Li⁺ in a plasma of screening length 5/3

In atomic units and in the continuum, two electrons around a fixed nucleus have H = Σ (pᵢ²/2 − 3y(rᵢ)) + Σ y(rᵢⱼ), with y = e^(−0.6r)/r and one pair. Bound the lowest energy E.

Final and intermediate bounds are rounded outwards (lower ones down, upper ones up). Gaps come from the printed bounds.

1. Hulthén's potential. The s levels of Hulthén's −3δ/(e^(δr) − 1) are −(3/k − kδ/2)₊²/2, for k = 1, 2, …. The same formula with k > ℓ bounds the others, as lowering the centrifugal 1/r² to δ²/(4 sinh²(δr/2)) keeps it solvable. With δ = 0.6 that potential lies below −3y, so without repulsion E ≥ −2·2.7²/2 = −7.29.
δ = 1.2 fits better: with x = 0.6r, y exceeds δ/(e^(δr) − 1) by 0.6e^(−x)(1/x − 1/sinh x) ≤ 0.6x·e^(−x)/6 < 0.6/16. That costs at most 0.1125 a particle, and E ≥ −2·(2.4²/2 + 0.1125) = −5.985.

2. Bazley's projection. That potential's ground state is (e^(−2.4r) − e^(−3.6r))/r, at −2.88, and everything else lies at least 2.835 higher. In it
⟨e^(0.6r)⟩ = (1/4.2 − 2/5.4 + 1/6.6)/(1/4.8 − 2/6 + 1/7.2) ≤ 1.386,
⟨r·e^(0.6r)⟩ = (1/4.2² − 2/5.4² + 1/6.6²)/(1/4.8 − 2/6 + 1/7.2) ≤ 0.7963.
As 1/y(r₁₂) ≤ (r₁ + r₂)e^(0.6(r₁ + r₂)), Cauchy–Schwarz makes y(r₁₂) at least 1/(2·1.386·0.7963) ≥ 0.4530 times the projector on two such orbitals. With n particles in the orbital, the extra energy is at least 0.4530 (n = 2), 2.835 (n = 1) or 2·2.835 (n = 0). So E ≥ −5.985 + 0.4530 = −5.532.

3. Trial states. In e^(−3r), ⟨y(r)⟩ = 4·3³/6.6² ≥ 2.47933. The distance u = r₁₂ has the density (27u²/2 + 81u³ + 162u⁴)e^(−6u), so ⟨y(r₁₂)⟩ = 3³/(2·6.6²) + 2·3⁴/6.6³ + 4·3⁵/6.6⁴ ≤ 1.3857. Hence E ≤ 2·(3²/2 − 3·2.47933) + 1.3857 ≤ −4.490.
In e^(−2.6r), ⟨y(r)⟩ = 4·2.6³/5.8² ≥ 2.08989 and ⟨y(r₁₂)⟩ = 2.6³/(2·5.8²) + 2·2.6⁴/5.8³ + 4·2.6⁵/5.8⁴ ≤ 1.1497. Hence E ≤ 2·(2.6²/2 − 3·2.08989) + 1.1497 ≤ −4.629.

Result: −5.532 ≤ E ≤ −4.629. Relative to the trial state's total binding, 4.629, the gaps are 57.5% (δ = 0.6), 29.3% (δ = 1.2) and 19.5% (Bazley). With one particle fewer the energy is at least −(2.88 + 0.1125) ≥ −2.993, so the last one is bound by at least 1.636.

Second case. Two electrons around a fixed nucleus have H = Σ (pᵢ²/2 − 3y(rᵢ)) + Σ y(rᵢⱼ), with y = e^(−r)/r and one pair.

1. Hulthén's potential. With δ = 1 that potential lies below −3y, so without repulsion E ≥ −2·2.5²/2 = −6.25.
δ = 2 fits better: with x = r, y exceeds δ/(e^(δr) − 1) by e^(−x)(1/x − 1/sinh x) ≤ x·e^(−x)/6 < 1/16. That costs at most 0.1875 a particle, and E ≥ −2·(2²/2 + 0.1875) = −4.375.

2. Bazley's projection. That potential's ground state is (e^(−2r) − e^(−4r))/r, at −2, and everything else lies at least 2 higher. In it
⟨e^(r)⟩ = (1/3 − 2/5 + 1/7)/(1/4 − 2/6 + 1/8) ≤ 1.829,
⟨r·e^(r)⟩ = (1/3² − 2/5² + 1/7²)/(1/4 − 2/6 + 1/8) ≤ 1.237.
As 1/y(r₁₂) ≤ (r₁ + r₂)e^((r₁ + r₂)), Cauchy–Schwarz makes y(r₁₂) at least 1/(2·1.829·1.237) ≥ 0.2209 times the projector on two such orbitals. With n particles in the orbital, the extra energy is at least 0.2209 (n = 2), 2 (n = 1) or 2·2 (n = 0). So E ≥ −4.375 + 0.2209 ≥ −4.155.

3. Trial states. In e^(−3r), ⟨y(r)⟩ = 4·3³/7² ≥ 2.20408. The distance u = r₁₂ has the density (27u²/2 + 81u³ + 162u⁴)e^(−6u), so ⟨y(r₁₂)⟩ = 3³/(2·7²) + 2·3⁴/7³ + 4·3⁵/7⁴ ≤ 1.1527. Hence E ≤ 2·(3²/2 − 3·2.20408) + 1.1527 ≤ −3.071.
In e^(−2.5r), ⟨y(r)⟩ = 4·2.5³/6² ≥ 1.73611 and ⟨y(r₁₂)⟩ = 2.5³/(2·6²) + 2·2.5⁴/6³ + 4·2.5⁵/6⁴ ≤ 0.88012. Hence E ≤ 2·(2.5²/2 − 3·1.73611) + 0.88012 ≤ −3.286.

Result: −4.155 ≤ E ≤ −3.286. Relative to the trial state's total binding, 3.286, the gaps are 90.2% (δ = 1), 33.1% (δ = 2) and 26.4% (Bazley). With one particle fewer the energy is at least −(2 + 0.1875) ≥ −2.188, so the last one is bound by at least 1.098.

Third case. Two electrons around a fixed nucleus have H = Σ (pᵢ²/2 − 3y(rᵢ)) + Σ y(rᵢⱼ), with y = e^(−1.5r)/r and one pair.

1. Hulthén's potential. With δ = 1.5 that potential lies below −3y, so without repulsion E ≥ −2·2.25²/2 = −81/16 ≥ −5.063.
δ = 3 fits better: with x = 1.5r, y exceeds δ/(e^(δr) − 1) by 1.5e^(−x)(1/x − 1/sinh x) ≤ 1.5x·e^(−x)/6 < 1.5/16. That costs at most 0.2813 a particle, and E ≥ −2·(1.5²/2 + 0.2813) ≥ −2.813.

2. Bazley's projection. That potential's ground state is (e^(−1.5r) − e^(−4.5r))/r, at −1.125, and everything else lies at least 1.125 higher. In it
⟨e^(1.5r)⟩ = (1/1.5 − 2/4.5 + 1/7.5)/(1/3 − 2/6 + 1/9) = 3.2,
⟨r·e^(1.5r)⟩ = (1/1.5² − 2/4.5² + 1/7.5²)/(1/3 − 2/6 + 1/9) ≤ 3.272.
As 1/y(r₁₂) ≤ (r₁ + r₂)e^(1.5(r₁ + r₂)), Cauchy–Schwarz makes y(r₁₂) at least 1/(2·3.2·3.272) ≥ 0.04775 times the projector on two such orbitals. With n particles in the orbital, the extra energy is at least 0.04775 (n = 2), 1.125 (n = 1) or 2·1.125 (n = 0). So E ≥ −2.813 + 0.04775 ≥ −2.766.

3. Trial states. In e^(−3r), ⟨y(r)⟩ = 4·3³/7.5² = 1.92. The distance u = r₁₂ has the density (27u²/2 + 81u³ + 162u⁴)e^(−6u), so ⟨y(r₁₂)⟩ = 3³/(2·7.5²) + 2·3⁴/7.5³ + 4·3⁵/7.5⁴ = 0.9312. Hence E ≤ 2·(3²/2 − 3·1.92) + 0.9312 ≤ −1.588.
In e^(−2.3r), ⟨y(r)⟩ = 4·2.3³/6.1² ≥ 1.30792 and ⟨y(r₁₂)⟩ = 2.3³/(2·6.1²) + 2·2.3⁴/6.1³ + 4·2.3⁵/6.1⁴ ≤ 0.59602. Hence E ≤ 2·(2.3²/2 − 3·1.30792) + 0.59602 ≤ −1.961.

Result: −2.766 ≤ E ≤ −1.961. Relative to the trial state's total binding, 1.961, the gaps are 158% (δ = 1.5), 43.4% (δ = 3) and 41.1% (Bazley). With one particle fewer the energy is at least −(1.125 + 0.2813) ≥ −1.407, so the last one is bound by at least 0.554.